Contact forces on a line: energy bounds for AAB, ABB and AABB with masses 3 : 1

Particles on a continuous line, at zero total momentum, have H = Σpᵢ²/2mᵢ − Σgᵢⱼ δ(xᵢ − xⱼ), with ħ = 1, masses m_A = 3 and m_B = 1, and couplings g_AA = 2, g_AB = 3 and g_BB = 1. Like particles are bosons. Bound the bottom E of the spectrum of AAB, ABB and AABB, and test its stability.

Bounds given as decimals are rounded outwards (lower ones down, upper ones up), and decimal values of ε down. Percentages come from the printed numbers.

Pairs. If the kinetic energy is shared out as Σaᵢⱼpᵢⱼ², with pᵢⱼ conjugate to xᵢ − xⱼ, each attractive pair contributes at least −g²/4a. With μ the reduced mass, the naive a = 1/[2μ(N − 1)], for N particles, drops the pairs' overall motion, and Hall and Post's a = (mᵢ + mⱼ)/(2μΣm) does not. Their optimized version also mixes spectators' momenta into each pᵢⱼ (particles are numbered alphabetically). Percentages are gaps to the best upper bound, relative to its size.
For AAB, the attractive pairs AA and AB get a = (1/6, 1/3) and E ≥ −6 + 2 × (−27/4) = −39/2 (48%), or a = (2/7, 8/21) and E ≥ −7/2 + 2 × (−189/32) = −245/16 (16%). With p₁₂ = (p₁ − p₂)/2 and p₁₃ = (p₁ − p₃)/2 + (1/6)p₂, the shares can be a = (0.2400, 0.4200), rounded down, and E ≥ −14.89 (13%).
For ABB, the attractive pairs AB and BB get a = (1/3, 1/2) and E ≥ 2 × (−27/4) − 1/2 = −14 (71%), or a = (8/15, 2/5) and E ≥ 2 × (−135/32) − 5/8 = −145/16 (11%). With p₁₂ = (p₁ − p₂)/2 + (3/10)p₃ and p₂₃ = (p₂ − p₃)/2, the shares can be a = (0.5787, 0.2592), rounded down, and E ≥ −8.741 (6.8%).
For AABB, the attractive pairs AA, AB and BB get a = (1/9, 2/9, 1/3) and E ≥ −9 + 4 × (−81/8) − 3/4 = −201/4 (91%), or a = (1/4, 1/3, 1/4) and E ≥ −4 + 4 × (−27/4) − 1 = −32 (22%). With p₁₂ = (p₁ − p₂)/2, p₁₃ = (p₁ − p₃)/2 + (7/36)p₂ + (1/4)p₄ and p₃₄ = (p₃ − p₄)/2, the shares can be a = (0.1937, 0.3737, 0.1591), rounded down, and E ≥ −30.82 (17%).

Orderings. Cut space into the orderings of the particles, and split each contact's g into shares y and y′ for the two orderings that meet there. In one ordering, give the particles numbers u that step up by y from left to right. Completing the squares |∂ᵢΨ + 2mᵢuᵢΨ|², with Σmu shifted to 0, absorbs those shares and leaves the energy ε = −2[Σmu² − (Σmu)²/Σm], so E ≥ min ε. One choice is y = g/2. Another is Barta's, 2mᵢuᵢ = −∂ᵢ ln ψ for ψ = exp(−Σκᵢⱼ|xᵢ − xⱼ|) with κ = μg, and then ε is ψ's local energy. Mirror images are counted together.
For AAB, κ = 3 (AA) and 9/4 (AB).
ordering | ε for y = g/2 | 2mu from ψ | its ε
AAB | −69/7 | −21/4, 3/4, 9/2 | −237/16
ABA | −27 | −21/4, 0, 21/4 | −147/16
Halving is limited by ABA, where u = (0, 3/2, 3) and E ≥ −2[117/4 − (21/2)²/7] = −27 (105%). Barta's choice is limited by AAB, and gives E ≥ −237/16 (12%).
For ABB, κ = 9/4 (AB) and 1/2 (BB).
ordering | ε for y = g/2 | 2mu from ψ | its ε
ABB | −38/5 | −9/2, 7/4, 11/4 | −139/16
BAB | −9 | −11/4, 0, 11/4 | −121/16
Halving is limited by BAB, where u = (0, 3/2, 3) and E ≥ −2[63/4 − (15/2)²/5] = −9 (9.9%). Barta's choice is limited by ABB, and gives E ≥ −139/16 (6.1%).
For AABB, κ = 3 (AA), 9/4 (AB) and 1/2 (BB).
ordering | ε for y = g/2 | 2mu from ψ | its ε
AABB | −295/16 | −15/2, −3/2, 4, 5 | −121/4
ABAB | −171/4 | −15/2, −1/2, 3, 5 | −47/2
ABBA | −37 | −15/2, −1/2, 1/2, 15/2 | −19
BAAB | −19 | −5, −3, 3, 5 | −28
Halving is limited by ABAB, where u = (0, 3/2, 3, 9/2) and E ≥ −2[99/2 − 15²/8] = −171/4 (63%). Barta's choice is limited by AABB, and gives E ≥ −121/4 (15%).

Best shares. Maximizing min ε, with y + y′ ≥ g at each contact, is a convex problem, whose solution is rounded here. The last column compares its multipliers with the orderings' probabilities in the best one-term trial state, each rounded so that they add up to 1. For AAB:
ordering | y | ε | probability
AAB | 1, 1.95 | −13.29 | 0.750 / 0.719
ABA | 1.05, 1.05 | −13.23 | 0.250 / 0.281
So E ≥ −13.29, and with six decimals in y, E ≥ −13.276 (0.58%, 0.05 s).
For ABB:
ordering | y | ε | probability
ABB | 1.569, 0.5 | −8.1911 | 0.567 / 0.560
BAB | 1.431, 1.431 | −8.1911 | 0.433 / 0.440
So E ≥ −8.1911 (0.062%, <0.01 s).
For AABB:
ordering | y | ε | probability
AABB | 1, 2.026, 0.5 | −26.37 | 0.334 / 0.314
ABAB | 1.083, 0.974, 1.775 | −26.38 | 0.312 / 0.325
ABBA | 1.225, 0.5, 1.225 | −26.36 | 0.086 / 0.102
BAAB | 1.917, 1, 1.917 | −26.37 | 0.268 / 0.259
So E ≥ −26.38, and with six decimals in y, E ≥ −26.370 (0.32%, 0.02 s).

Upper bounds. The state exp(−Σ c × gap between neighbours) is continuous if each rate c depends only on the two groups that the gap separates, and an ordering then has weight Π1/c, as does its mirror image.
For AAB, ψ has c = 21/4 (A|AB) and 9/2 (B|AA), and the weighted mean of its ε gives E ≤ −105/8. Rates (5.5, 4.3) give −13.179, and a sum of six such terms gives −13.200 (0.2 s).
For ABB, ψ has c = 9/2 (A|BB) and 11/4 (B|AB), and the weighted mean of its ε gives E ≤ −8.181. Rates (4.4, 2.8) give −8.1834, and a sum of six such terms gives −8.1860 (0.08 s).
For AABB, ψ has c = 15/2 (A|ABB), 5 (B|AAB), 9 (AA|BB) and 8 (AB|AB), and the weighted mean of its ε gives E ≤ −26.14. Rates (7.8, 4.9, 8.6, 8.3) give −26.242, and a sum of six such terms gives −26.287 (1.9 s).

Result. The same method bounds the fragments, whose energies are the break-up thresholds. For AAB, −13.276 ≤ E ≤ −13.200. The thresholds obey E(AB) ≥ −27/8 and E(AA) ≥ −3, so AAB is stable by at least 9.8. For ABB, −8.1911 ≤ E ≤ −8.1860. The thresholds obey E(AB) ≥ −27/8 and E(BB) ≥ −1/4, so ABB is stable by at least 4.8. For AABB, −26.370 ≤ E ≤ −26.287. The thresholds obey E(AAB) ≥ −13.276, E(ABB) ≥ −8.192, E(AB) + E(AB) ≥ −6.750 and E(BB) + E(AA) ≥ −3.250, so AABB is stable by at least 13.